Free energy of the spin-½ Heisenberg antiferromagnet on the maple-leaf lattice at T = 4

The infinite maple-leaf lattice has sites A to F in each cell (x,y). The bonds are A–B, A–C, A–D, A–E(0,−1), A–F(0,−1), B–C, B–D(−1,0), B–E(−1,0), B–F(0,−1), C–D, C–E(−1,0), C–F, D–E, D–F, E–F and their translates, where a bare letter means cell 0. Each site has Pauli matrices σ = (X, Y, Z), and H is the sum of σᵢ·σⱼ over bonds. Bound f = −T ln tr e^(−H/T) per site.

Bounds are rounded outwards (lower ones down, upper ones up). Gaps and their scale Δ come from the printed numbers, and Δ is rounded up.

Cover the lattice with copies of a tile of N sites. The product of their Gibbs states gives Nf ≤ −T ln tr e^(−H_tile/T) + ⟨cut bonds⟩ (Gibbs–Bogoliubov). For a lower bound, put bonds related by H's symmetries in one class, and divide each coupling in the tile by the share of its class that the tiles keep. H is then the mean of that tiling's symmetric images, and as f is concave in H, Nf is at least the scaled tile's free energy.

The tile 1 = E(−1,0), 2 = A, 3 = B, 4 = C, 5 = D, 6 = F has these levels.
total spin 0: the characteristic polynomial has the factor E³ + 17E² + 71E + 39, and the levels are −10.712, −5 − 2√2, −5.643, −5 + 2√2, −0.645
total spin 1: the characteristic polynomial has the factor E³ + 5E² − 17E − 37, and the levels are −6 − √5, −6.712, −4 − √5, −1 − 2√2, −6 + √5, −4 + √5, −1.643, −1 + 2√2, 3.355
total spin 2: −3, 2 − √5, 4 − √5, 2 + √5, 4 + √5
total spin 3: 9
With them unrounded, the trace is e^(2.68) + 3e^(2.06) + e^(1.96) + 3e^(1.68) + 3e^(1.56) + … ≈ 132.98, and the cut bonds average zero, so f ≤ −3.2601. Scaling 1–3, 2–3, 2–4, 3–4, 4–5, 5–6 by 3/2 and 1–4, 2–5, 4–6 by 2 makes the trace e^(4.67) + 3e^(3.78) + e^(3.23) + 3e^(2.63) + 3e^(2.56) + … ≈ 427.0, so f ≥ −4.0379.

These are the bounds from the most compact tiles found, with times that leave out that search.
N | bonds kept | f ≥ | f ≤ | time
6 | 9 of 15 | −4.0379 | −3.2601 | 0.03 s
12 | 21 of 30 | −3.8253 | −3.3258 | 2 s

Now order the sites by y, then x, then letter. Give each a shield, a few earlier sites, and let h be its bonds to earlier sites. By strong subadditivity, f is at least the mean over sites of ⟨h⟩ − T[S(site and shield) − S(shield)]. Each term alone is at least −T ln λmax(R), where R is e^(−h/T) traced over the site.
A has the earlier neighbours F(0,−1), E(0,−1), and R has eigenvalues 2.000, 2.621 (×3). Its shield then grows by E(−1,0), D(−1,0), F(1,−1).
B has the earlier neighbours A, E(−1,0), D(−1,0), F(0,−1), and R has eigenvalues 2.000 (×2), 2.621 (×9), 4.027 (×5). Its shield then grows by F(1,−1).
C has the earlier neighbours B, A, E(−1,0), and R has eigenvalues 2.227 (×4), 3.208 (×4). Its shield then grows by F(1,−1), E(1,−1).
D has the earlier neighbours C, A, and R has eigenvalues 2.000, 2.621 (×3). Its shield then grows by F(1,−1), E(1,−1), F(2,−1).
E has the earlier neighbour D, and R = 2.227. Its shield then grows by F(1,−1), C, E(1,−1), F(2,−1).
F has the earlier neighbours E, D, C, and R has eigenvalues 2.227 (×4), 3.208 (×4). Its shield then grows by F(−1,0), E(−1,0).
So −(2/3) ln(2.621 × 4.027 × 3.208 × 2.621 × 2.227 × 3.208) gives f ≥ −4.31. The Markov entropy decomposition instead minimizes that mean over density matrices that agree wherever their images under H's symmetries overlap, with shields grown to k sites. Its gap to the best tiling's f ≤ −3.3258 is given relative to Δ = 0.800, the most that the best lower bound lets f lie below −T ln 2.
k | unknown averages | f ≥ | gap/Δ | time
1 | 31 | −3.6681 | 43% | 0.5 s
2 | 31 | −3.6587 | 42% | 0.3 s
3 | 46 | −3.6003 | 34% | 0.4 s
4 | 121 | −3.5752 | 31% | 0.7 s
5 | 493 | −3.5719 | 31% | 3 s

These are some uncertified averages in the density matrices that attain those bounds.
average | k = 1 | k = 2 | k = 5
⟨XX⟩ on A, B | −0.189 | −0.190 | −0.173
⟨XX⟩ on A, D | −0.256 | −0.260 | −0.232
⟨XX⟩ on A, F(0,−1) | −0.163 | −0.147 | −0.153
⟨ZZ⟩ on A, E(−1,0) | 0.278 | 0.290 | 0.062
⟨ZZ⟩ on A, D(−1,0) | 0.090 | 0.062 | 0.024
⟨ZZ⟩ on E(−1,0), F(0,−1) | 0.078 | −0.057 | 0.021
⟨ZZ⟩ on D(−1,0), F(0,−1) | 0.280 | 0.291 | 0.043

For comparison, the high-temperature series −T ln 2 − (15/4)T⁻¹ + (3/2)T⁻² + (81/8)T⁻³ is no bound. It is set beside the bounds on f here.
T | k = 4 ≥ | tiles ≤ | series
16 | −11.318 | −11.250 | −11.316
8 | −5.984 | −5.852 | −5.971
4 | −3.576 | −3.325 | −3.458
2 | −2.720 | −2.268 | −1.621
1 | −2.576 | −1.914 | 7.182